H₆⁵⁺ as a pentagonal pyramid: a two-sided bound from Temple's inequality, with the next level bounded by Sturmians

An electron moves around these fixed nuclei, with positions (x, y, z) in bohr:
  1: charge 1 at (0, 0, 0.321)
  2: charge 1 at (0.595, 0, −0.064)
  3: charge 1 at (0.184, 0.566, −0.064)
  4: charge 1 at (−0.482, 0.35, −0.064)
  5: charge 1 at (−0.482, −0.35, −0.064)
  6: charge 1 at (0.184, −0.566, −0.064)
E is the ground-state energy. In atomic units, without the constant repulsion between the nuclei, H = −∇²/2 + V, where V is the sum over the nuclei of −(charge)/(distance from the nucleus). Write Δ for ∇².
A variational calculation with many Gaussians gives E ≈ −6.819 (computed). It guides the search, but the proof does not rely on it. The task is to bound E from both sides, without a basis set. Proved bounds are rounded outwards at each step, and the window comes from the printed bounds.

Let E₁ be the next level among states that are even in y, as the lowest one is. On these states (H − E)(H − E₁) ≥ 0, as no level lies between. For a trial state with mean ⟨H⟩ < E₁ and variance σ² = ⟨H²⟩ − ⟨H⟩², that gives
  ⟨H⟩ − σ²/(E₁ − ⟨H⟩) ≤ E ≤ ⟨H⟩ (Temple's inequality).
E₁ may be replaced by a proved lower bound that is still above ⟨H⟩, but not by a variational estimate, which is too high. So first bound E₁ from below.

Let T = (k² − ∇²)/2. By the Birman–Schwinger principle, H has as many levels below −k²/2 as −kT⁻¹V has eigenvalues above k. For one nucleus of charge Z, that operator's eigenvalues are Z/n, and its eigenfunctions are the Sturmians of shell n, which are hydrogen-like orbitals that all have the exponent k. Keep the shells n ≤ N on each nucleus, and raise its other eigenvalues to Z/(N + 1). In the inner product ⟨f|T|g⟩, that gives
  −kT⁻¹V ≤ C + F,
where the number C is the sum of Z/(N + 1) over the nuclei, and F is the sum of Z(1/n − 1/(N + 1)) times the projection on each shell that is kept. F has finite rank, so its eigenvalues are those of a small matrix of the Sturmians' overlaps. These are polynomials times exponentials, such as (1 + kR) exp(−kR) for two 1s Sturmians a distance R apart. If C plus F's second largest eigenvalue on these states is at most k, then E₁ ≥ −k²/2. Each step tries one more shell on each group of nuclei, up to N = 3, and keeps the best if it gains enough. Here are the smallest such k, rounded up, as shells are added, where N is listed for the groups of nuclei {1} and {2, 3, 4, 5, 6}:
  N | size of the matrix | C | k | F's two largest eigenvalues | −k²/2, rounded down
  1, 1 | 4 | 3.000 | 3.52 | 1.070, 0.516 | −6.2
  2, 1 | 7 | 2.833 | 3.43 | 1.245, 0.596 | −5.9
  1, 2 | 15 | 2.167 | 3.02 | 1.910, 0.851 | −4.6 (kept)
  2, 2 | 18 | 2.000 | 2.96 | 2.103, 0.954 | −4.4
  1, 3 | 39 | 1.750 | 2.94 | 2.352, 1.187 | −4.4 (kept)
  2, 3 | 42 | 1.583 | 2.89 | 2.542, 1.302 | −4.2 (kept)
One more step, not shown, raises the bound by less than 5% of its distance from the computed E, so it is not kept. At k = 2.89, the condition was verified in interval arithmetic, which proves E₁ ≥ −4.2.

Terms that are alike share a coefficient, and are written as sums:
  Σ is over all the nuclei
  Σ_A is over nucleus 1
  Σ_B is over nuclei 2, 3, 4, 5 and 6
  Σ_K is over the pairs (1, 2), (1, 3), (1, 4), (1, 5) and (1, 6), 0.71 apart
  Σ_L is over the pairs (2, 3), (2, 6), (3, 4), (4, 5) and (5, 6), 0.70 apart
  Σ_T is over the triples (1, 2, 3), (1, 2, 6), (1, 3, 4), (1, 4, 5) and (1, 5, 6)
Inside a sum, a, b and d are the electron's distances from the first, second and third nucleus. So |∇a| = 1 and Δa = 2/a, and c = ∇a·∇b is the cosine of the angle between the directions to the two nuclei. Also r² = x² + y² + z².

Now take ψ = P, with P a combination of Slater-like functions, so that Hψ = VP − ΔP/2. The variance is the mean square of Hψ/ψ − ⟨H⟩, the deviation of the local energy. The tables of regions show where that is large, but do not steer the search. Each round scans a fixed list of functions, with exponents and constants sized from the variational calculation, skipping any that are nearly combinations of those in use. Of the candidates that do not raise ⟨H⟩ too far, it keeps the one that gives the least σ². The others shown are sampled afterwards, favouring a low σ² or ⟨H⟩ but leaving out near-ties with the one kept. These rounds are only computed, and the last state is then treated rigorously.

Using the computed E, draw an exponent at random near 0.9√(−2E), and round it. Start with equal orbitals on all the nuclei, P = Σ(exp(−3.2a)).
Then ⟨H⟩ ≈ −6.59 and σ² ≈ 10. Temple's correction is about 10/2.4 ≈ 4.2.

Round 1. The variance comes from these regions:
  region | probability | share of σ² | mean deviation there
  within 0.2 of nucleus 1 | 3% | 10% | 3
  within 0.2 of nucleus 2, 3, 4, 5 or 6 | 9% | 75% | 6
  in between | 86% | 15% | −0.7
  over 1 from every nucleus | 2% | under 0.5% | 0.01
Some of the candidates have these Laplacians:
  f = Σ_L(exp(−0.64a − 2.56b) + exp(−2.56a − 0.64b)), Δf = Σ_L((−1.28/a − 5.12/b + 0.4096(17 + 8c)) exp(−0.64a − 2.56b) + (−5.12/a − 1.28/b + 0.4096(17 + 8c)) exp(−2.56a − 0.64b)).
  f = exp(−3.2√(0.3 + r²)), Δf = (10.24r²/(0.3 + r²) + 3.2r²/((0.3 + r²)√(0.3 + r²)) − 9.6/√(0.3 + r²)) exp(−3.2√(0.3 + r²)).
  f = exp(−3.2√(1 + r²)), Δf = (10.24r²/(1 + r²) + 3.2r²/((1 + r²)√(1 + r²)) − 9.6/√(1 + r²)) exp(−3.2√(1 + r²)).
  f = Σ_K(a² exp(−3.2b)), Δf = Σ_K((6 − 6.4a²/b + 10.24a² − 12.8ac) exp(−3.2b)).
With the coefficients that minimize σ² for each of the 87 candidates, the results include:
  function | its coefficient | ⟨H⟩ | σ²
  Σ_T(exp(−1.1a − 1.1b − 1.1d)) | 14 | −6.797 | 0.235
  Σ_L(exp(−0.64a − 2.56b) + exp(−2.56a − 0.64b)) | −19 | −6.501 | 5.42
  exp(−3.2√(0.3 + r²)) | 15 | −6.803 | 0.397
  exp(−3.2√(1 + r²)) | 55 | −6.732 | 0.556
  Σ_K(a² exp(−3.2b)) | 0.31 | −6.438 | 10.1
Keep Σ_T(exp(−1.1a − 1.1b − 1.1d)). Rounded, P = Σ(exp(−3.2a)) + 14 Σ_T(exp(−1.1a − 1.1b − 1.1d)).
Then ⟨H⟩ ≈ −6.796 and σ² ≈ 0.24. Temple's correction is about 0.24/2.6 ≈ 0.092.

Round 2. The variance comes from these regions:
  region | probability | share of σ² | mean deviation there
  within 0.2 of nucleus 1 | 3% | 40% | 1.3
  within 0.2 of nucleus 2, 3, 4, 5 or 6 | 7% | 3% | within ±0.005
  in between | 88% | 57% | −0.05
  over 1 from every nucleus | 2% | under 0.5% | 0.05
Some of the candidates have these Laplacians:
  f = Σ_L((a − b) exp(−3.2a) + (b − a) exp(−3.2b)), Δf = Σ_L((2/a − 2/b − 12.8 + 6.4b/a + 10.24a − 10.24b + 6.4c) exp(−3.2a) + (−2/a + 2/b − 12.8 + 6.4a/b − 10.24a + 10.24b + 6.4c) exp(−3.2b)).
  f = Σ_K(exp(−3a − 3b)), Δf = Σ_K((−6/a − 6/b + 18 + 18c) exp(−3a − 3b)).
  f = Σ_L(exp(−1.6a − 1.6b)), Δf = Σ_L((−3.2/a − 3.2/b + 5.12(1 + c)) exp(−1.6a − 1.6b)).
  f = Σ_K(exp(−5a − 5b)), Δf = Σ_K((−10/a − 10/b + 50 + 50c) exp(−5a − 5b)).
With the coefficients that minimize σ² for each of the 86 candidates, the results include:
  function | its coefficient | ⟨H⟩ | σ²
  Σ_L((a − b) exp(−3.2a) + (b − a) exp(−3.2b)) | no gain (meaning under about 1%)
  Σ_L(exp(−3.2b)/(2 + a) + exp(−3.2a)/(2 + b)) | −6.9 | −6.8009 | 0.178
  Σ_K(exp(−3a − 3b)) | −2.9 | −6.8109 | 0.0524
  Σ_L(exp(−1.6a − 1.6b)) | 11 | −6.8119 | 0.0972
  Σ_K(exp(−5a − 5b)) | −6.6 | −6.8073 | 0.0845
Keep Σ_K(exp(−3a − 3b)). Rounded, P = Σ(exp(−3.2a)) + 9 Σ_T(exp(−1.1a − 1.1b − 1.1d)) − 3 Σ_K(exp(−3a − 3b)).
Then ⟨H⟩ ≈ −6.811 and σ² ≈ 0.053. Temple's correction is about 0.053/2.6 ≈ 0.020.

Round 3. The variance comes from these regions:
  region | probability | share of σ² | mean deviation there
  within 0.2 of nucleus 1 | 3% | 11% | −0.11
  within 0.2 of nucleus 2, 3, 4, 5 or 6 | 7% | 4% | 0.08
  in between | 88% | 83% | −0.01
  over 1 from every nucleus | 2% | 2% | 0.14
Some of the candidates have these Laplacians:
  f = Σ_B(a exp(−10a)), Δf = Σ_B((2/a − 40 + 100a) exp(−10a)).
  f = Σ_L((a² − b²) exp(−10a) + (b² − a²) exp(−10b)), Δf = Σ_L((−60a + 20b²/a + 100a² − 100b² + 40bc) exp(−10a) + (20a²/b − 60b − 100a² + 40ac + 100b²) exp(−10b)).
  f = z exp(−3.2√(0.3 + r²))/(0.3 + r²), Δf = (−16z/((0.3 + r²)√(0.3 + r²)) − 10z/(0.3 + r²)² + 10.24r²z/(0.3 + r²)² + 16r²z/((0.3 + r²)²√(0.3 + r²)) + 8r²z/(0.3 + r²)³) exp(−3.2√(0.3 + r²)).
  f = Σ_A(exp(−3.2a)), Δf = Σ_A((10.24 − 6.4/a) exp(−3.2a)).
  f = Σ_B(exp(−3.2a)/(0.5 + a)), Δf = Σ_B((−6.4/(a(0.5 + a)) + 10.24/(0.5 + a) − 2/(a(0.5 + a)²) + 6.4/(0.5 + a)² + 2/(0.5 + a)³) exp(−3.2a)).
  f = z exp(−3.2√(1 + r²))/(1 + r²), Δf = (−16z/((1 + r²)√(1 + r²)) − 10z/(1 + r²)² + 10.24r²z/(1 + r²)² + 16r²z/((1 + r²)²√(1 + r²)) + 8r²z/(1 + r²)³) exp(−3.2√(1 + r²)).
With the coefficients that minimize σ² for each of the 85 candidates, the results include:
  function | its coefficient | ⟨H⟩ | σ²
  Σ_B(a exp(−10a)) | no gain
  Σ_L((a² − b²) exp(−10a) + (b² − a²) exp(−10b)) | 0.051 | −6.8111 | 0.0502
  z exp(−3.2√(0.3 + r²))/(0.3 + r²) | −3.2 | −6.8161 | 0.0237
  Σ_A(exp(−3.2a)) | 0.40 | −6.8103 | 0.0479
  Σ_B(exp(−3.2a)/(0.5 + a)) | −0.077 | −6.8110 | 0.0477
  z exp(−3.2√(1 + r²))/(1 + r²) | −37 | −6.8180 | 0.0132
Keep z exp(−3.2√(1 + r²))/(1 + r²). Rounded, P = Σ(exp(−3.2a)) + 9.6 Σ_T(exp(−1.1a − 1.1b − 1.1d)) − 3 Σ_K(exp(−3a − 3b)) − 37z exp(−3.2√(1 + r²))/(1 + r²).
Then ⟨H⟩ ≈ −6.8180 and σ² ≈ 0.013. Temple's correction is about 0.013/2.6 ≈ 0.0050.

Round 4. The variance comes from these regions:
  region | probability | share of σ² | mean deviation there
  within 0.2 of nucleus 1 | 3% | 12% | −0.12
  within 0.2 of nucleus 2, 3, 4, 5 or 6 | 7% | 4% | 0.04
  in between | 88% | 78% | within ±0.005
  over 1 from every nucleus | 2% | 6% | 0.15
Some of the candidates have these Laplacians:
  f = z² exp(−6√(0.3 + r²)), Δf = (2 + 36r²z²/(0.3 + r²) + 6r²z²/((0.3 + r²)√(0.3 + r²)) − 42z²/√(0.3 + r²)) exp(−6√(0.3 + r²)).
  f = Σ_K(exp(−3.2b)/(2 + a)), Δf = Σ_K((−6.4/(b(2 + a)) + 10.24/(2 + a) − 2/(a(2 + a)²) + 6.4c/(2 + a)² + 2/(2 + a)³) exp(−3.2b)).
  f = Σ_K((a + b) exp(−1.6a − 1.6b)), Δf = Σ_K((2/a − 3.2(a + b)/a + 2/b − 3.2(a + b)/b − 6.4(1 + c) + 5.12(1 + c)(a + b)) exp(−1.6a − 1.6b)).
  f = Σ_B(a² exp(−3.2a)), Δf = Σ_B((6 − 19.2a + 10.24a²) exp(−3.2a)).
With the coefficients that minimize σ² for each of the 84 candidates, the results include:
  function | its coefficient | ⟨H⟩ | σ²
  z² exp(−6√(0.3 + r²)) | 34 | −6.8186 | 0.00911
  Σ_T((a + b + d) exp(−1.1a − 1.1b − 1.1d)) | 0.14 | −6.8179 | 0.0118
  Σ_K(exp(−3.2b)/(2 + a)) | −0.66 | −6.8182 | 0.00932
  Σ_K((a + b) exp(−1.6a − 1.6b)) | 0.20 | −6.8179 | 0.0114
  Σ_L(exp(−0.64a − 2.56b) + exp(−2.56a − 0.64b)) | −0.25 | −6.8185 | 0.00822
  Σ_B(a² exp(−3.2a)) | no gain
Keep Σ_L(exp(−0.64a − 2.56b) + exp(−2.56a − 0.64b)). Rounded, P = Σ(exp(−3.2a)) + 7 Σ_T(exp(−1.1a − 1.1b − 1.1d)) − 2.6 Σ_K(exp(−3a − 3b)) − 30z exp(−3.2√(1 + r²))/(1 + r²) − 0.25 Σ_L(exp(−0.64a − 2.56b) + exp(−2.56a − 0.64b)).
Then ⟨H⟩ ≈ −6.8184 and σ² ≈ 0.0083. Temple's correction is about 0.0083/2.6 ≈ 0.0032.

Round 5. The variance comes from these regions:
  region | probability | share of σ² | mean deviation there
  within 0.2 of nucleus 1 | 3% | 4% | 0.05
  within 0.2 of nucleus 2, 3, 4, 5 or 6 | 7% | 14% | −0.04
  in between | 88% | 72% | within ±0.005
  over 1 from every nucleus | 2% | 10% | 0.16
Some of the candidates have these Laplacians:
  f = Σ_L(b² exp(−3.2a) + a² exp(−3.2b)), Δf = Σ_L((6 − 6.4b²/a + 10.24b² − 12.8bc) exp(−3.2a) + (6 − 6.4a²/b + 10.24a² − 12.8ac) exp(−3.2b)).
  f = exp(−6√(0.3 + r²)), Δf = (36r²/(0.3 + r²) + 6r²/((0.3 + r²)√(0.3 + r²)) − 18/√(0.3 + r²)) exp(−6√(0.3 + r²)).
  f = z exp(−6√(0.3 + r²)), Δf = (36r²z/(0.3 + r²) + 6r²z/((0.3 + r²)√(0.3 + r²)) − 30z/√(0.3 + r²)) exp(−6√(0.3 + r²)).
  f = Σ_A(a exp(−10a)), Δf = Σ_A((2/a − 40 + 100a) exp(−10a)).
With the coefficients that minimize σ² for each of the 80 candidates, the results include:
  function | its coefficient | ⟨H⟩ | σ²
  Σ_L(b² exp(−3.2a) + a² exp(−3.2b)) | −0.048 | −6.8188 | 0.00684
  exp(−6√(0.3 + r²)) | no gain
  z exp(−6√(0.3 + r²)) | −8.4 | −6.8186 | 0.00733
  Σ_A(a exp(−10a)) | −0.23 | −6.8185 | 0.00796
Keep Σ_L(b² exp(−3.2a) + a² exp(−3.2b)). Rounded, P = Σ(exp(−3.2a)) + 6.5 Σ_T(exp(−1.1a − 1.1b − 1.1d)) − 2.6 Σ_K(exp(−3a − 3b)) − 27z exp(−3.2√(1 + r²))/(1 + r²) − 0.25 Σ_L(exp(−0.64a − 2.56b) + exp(−2.56a − 0.64b)) − 0.05 Σ_L(b² exp(−3.2a) + a² exp(−3.2b)).
Then ⟨H⟩ ≈ −6.8188 and σ² ≈ 0.0070. Temple's correction is about 0.0070/2.6 ≈ 0.0027.
One more round still finds a gain, but only five rounds were planned, so stop here.

For the last state kept, integration with interval arithmetic on boxes, with separate bounds at the nuclei and far away, gives −6.81901 ≤ ⟨H⟩ ≤ −6.81857 and σ² ≤ 0.00700. Temple's correction is at most 0.00700/2.61 ≤ 0.00269, which proves −6.82170 ≤ E ≤ −6.81857, a window of 0.0031.